The lowest level of charges 3 and −1 in a plane at R = 0.32, by local energies

In atomic units and in the 2D continuum, one electron has h = −∇²/2 − 3/r₁ + 1/r₂, with the two centres fixed 0.32 apart. Bound its lowest energy E.

Final and intermediate bounds are rounded outwards (lower ones down, upper ones up), with their coefficients and those of P rounded in the safe direction. Gaps come from the printed bounds.

1. One centre. Dropping 1/r₂ leaves an atom, whose lowest level here has n = 1/2: E ≥ −3²/(1/2) = −18.

2. Separation. Put ξ = (r₁ + r₂)/0.32, η = (r₂ − r₁)/0.32, x = (1 − η)/2 and ψ = (ξ + c)^σ·e^(βη − pξ)P(x), with σ = 0.64/(2p) − 1/2. Then hψ/ψ + 2p²/0.32² = (GP/P − f)/(2r₁r₂), where y = 1/(ξ + c),
f = σ[2pc + σ − 2(p(c² − 1) + c(σ − 1/2))y + (σ − 1)(c² − 1)y²] and GP = x(1 − x)(4(p² − β²)P + 4βP′ − P″) + (1 − 2x)((β − 1.28)P − (1/2)P′).
By Barta's inequality, P > 0 and GP ≥ P·max f prove that h is at least −2p²/R², with R the distance between the centres. P comes from the power series, and a polynomial is nonnegative on [0, 1] if its coefficients' running sums are.
At p = 0.878, σ = 0.64/1.756 − 1/2 ≈ −0.13554, and c = 1.32 gives f ≤ −0.2957 − 0.0507y + 0.1143y² ≤ −0.2957 for 0 < y ≤ 1/2.32.
With β = 0.8, P = 1 − 0.369x has GP + 0.2957P = 0.0002 + 0.0017427x + 0.109839216x² + 0.193184784x³, with running sums 0.0002, 0.0019427, 0.111781916, 0.3049667.
So E ≥ −2·0.878²/0.32² ≥ −15.0564.
At p = 0.871, σ = 0.64/1.742 − 1/2 ≈ −0.13261, and c = 1.32 gives f ≤ −0.2873 − 0.0499y + 0.1116y² ≤ −0.2873 for 0 < y ≤ 1/2.32.
With β = 0.6, P = 1 − 0.7854x + 0.1975x² − 0.0493x³ has GP + 0.2873P = 0.00013058x + 0.0000731844x² + 0.1085970656x³ − 0.1056263952x⁴ + 0.0786120052x⁵, with running sums 0, 0.00013058, 0.0002037644, 0.10880083, 0.0031744348, 0.08178644.
So E ≥ −2·0.871²/0.32² ≥ −14.8173.
At p = 0.8683, σ = 0.64/1.7366 − 1/2 ≈ −0.13146, and c = 1.324 gives f ≤ −0.28498 − 0.04791y + 0.11201y² ≤ −0.28485 for 0 < y ≤ 1/2.324.
With β = 0.5, P = 1 − 0.9903x + 0.365x² − 0.1116x³ + 0.0159x⁴ − 0.0041x⁵ has GP + 0.28485P = 0.000226605x − 0.000003808268x² + 0.000044777668x³ + 0.000760576704x⁴ + 0.0131460089x⁵ − 0.0057115912x⁶ + 0.008264696196x⁷, with running sums 0, 0.000226605, 0.000222796732, 0.0002675744, 0.001028151104, 0.014174160004, 0.008462568804, 0.016727265.
So E ≥ −2·0.8683²/0.32² ≥ −14.7255.

3. The reverse inequality. If GP ≤ fP everywhere, ψ is a trial state with energy at most −2p²/0.32². With c = 1.324, p = 0.8649 gives f ≥ −0.280864 − 0.047558y + 0.110626y² ≥ −0.28598.
With β = 0.5, P = 1 − 0.988x + 0.3588x² − 0.111x³ + 0.0141x⁴ − 0.0049x⁵ − 0.0003x⁶ has GP + 0.28598P = −0.00002 − 0.0001002x − 0.00014395952x² + 0.000070008272x³ − 0.001415019192x⁴ − 0.000758076196x⁵ − 0.01074774676x⁶ + 0.012296156984x⁷ + 0.000597662412x⁸, with running sums −0.00002, −0.0001202, −0.00026415952, −0.000194151248, −0.00160917044, −0.002367246636, −0.013114993396, −0.000818836412, −0.000221174.
So E ≤ −2·0.8649²/0.32² ≤ −14.6103.

Result: −14.7255 ≤ E ≤ −14.6103. Relative to the trial state's total binding, 14.6103, the gaps are 23.2% (one centre), 3.1% (P of degree 1), 1.4% (P of degree 3) and 0.79% (P of degree 5). Numerical separation gives −14.6845 (uncertified), 0.041 above the lower bound and 0.0742 below the upper. At p = 0.8683, the best functions of ξ and η would have max f ≈ −0.286263 and min GP/P ≈ −0.284105 (uncertified), where the proof has −0.28485 for both.
With the centres' own energy −3/0.32, the total lies between −24.1005 and −23.9853, at least 5.9853 below the separated limit −18.

Second case. One electron has h = −∇²/2 − 3/r₁ + 1/r₂, with the two centres fixed 0.48 apart.

1. One centre. As in the last case.

2. Separation. Put ξ = (r₁ + r₂)/0.48, η = (r₂ − r₁)/0.48, x = (1 − η)/2 and ψ = (ξ + c)^σ·e^(βη − pξ)P(x), with σ = 0.96/(2p) − 1/2. Then hψ/ψ + 2p²/0.48² = (GP/P − f)/(2r₁r₂), where y = 1/(ξ + c),
f = σ[2pc + σ − 2(p(c² − 1) + c(σ − 1/2))y + (σ − 1)(c² − 1)y²] and GP = x(1 − x)(4(p² − β²)P + 4βP′ − P″) + (1 − 2x)((β − 1.92)P − (1/2)P′).
At p = 1.362, σ = 0.96/2.724 − 1/2 ≈ −0.14758, and c = 1.22 gives f ≤ −0.4686 − 0.0368y + 0.0828y² ≤ −0.4683 for 0 < y ≤ 1/2.22.
With β = 1.6, P = 1 + 0.29x has GP + 0.4683P = 0.0033 + 0.009183x + 0.33167504x² + 0.81774896x³, with running sums 0.0033, 0.012483, 0.34415804, 1.161907.
So E ≥ −2·1.362²/0.48² ≥ −16.1029.
At p = 1.3522, σ = 0.96/2.7044 − 1/2 ≈ −0.14502, and c = 1.22 gives f ≤ −0.45745 − 0.03669y + 0.08111y² ≤ −0.45745 for 0 < y ≤ 1/2.22.
With β = 1.1, P = 1 − 0.7251x + 0.1537x² − 0.0473x³ has GP + 0.45745P = 0.000024365x + 0.000145291064x² + 0.040553916568x³ + 0.04955834864x⁴ + 0.117009763728x⁵, with running sums 0, 0.000024365, 0.000169656064, 0.040723572632, 0.090281921272, 0.207291685.
So E ≥ −2·1.3522²/0.48² ≥ −15.8720.
At p = 1.3512, σ = 0.96/2.7024 − 1/2 ≈ −0.14476, and c = 1.22 gives f ≤ −0.45630 − 0.03667y + 0.08094y² ≤ −0.4563 for 0 < y ≤ 1/2.22.
With β = 1, P = 1 − 0.9274x + 0.312x² − 0.1019x³ + 0.0056x⁴ − 0.0069x⁵ − 0.001x⁶ has GP + 0.4563P = 0.00000114x + 0.000623394176x² + 0.000726792944x³ + 0.000059751936x⁴ + 0.0014723492x⁵ + 0.024480628x⁶ + 0.041647497984x⁷ + 0.00330296576x⁸, with running sums 0, 0.00000114, 0.000624534176, 0.00135132712, 0.001411079056, 0.002883428256, 0.027364056256, 0.06901155424, 0.07231452.
So E ≥ −2·1.3512²/0.48² ≥ −15.8485.

3. The reverse inequality. If GP ≤ fP everywhere, ψ is a trial state with energy at most −2p²/0.48². With c = 1.22, p = 1.3486 gives f ≥ −0.453335 − 0.036629y + 0.080504y² ≥ −0.45751.
With β = 1, P = 1 − 0.92498x + 0.30593x² − 0.10352x³ + 0.00147x⁴ − 0.01079x⁵ − 0.00477x⁶ − 0.00282x⁷ has GP + 0.45751P = −0.0000081598x − 0.0000663599432x² − 0.0000596440656x³ − 0.000004486388x⁴ − 0.0001344585784x⁵ + 0.0001123523816x⁶ − 0.0904177534032x⁷ + 0.080157231288x⁸ + 0.0092351837088x⁹, with running sums 0, −0.0000081598, −0.0000745197432, −0.0001341638088, −0.0001386501968, −0.0002731087752, −0.0001607563936, −0.0905785097968, −0.0104212785088, −0.0011860948.
So E ≤ −2·1.3486²/0.48² ≤ −15.7875.

Result: −15.8485 ≤ E ≤ −15.7875. Relative to the trial state's total binding, 15.7875, the gaps are 14.0% (one centre), 2.0% (P of degree 1), 0.54% (P of degree 3) and 0.39% (P of degree 6). Numerical separation gives −15.8288 (uncertified). At p = 1.3512, the best functions of ξ and η would have max f ≈ −0.457263 and min GP/P ≈ −0.455715 (uncertified), where the proof has −0.4563 for both.
With the centres' own energy −3/0.48, the total lies between −22.0985 and −22.0375, at least 4.0375 below the separated limit −18.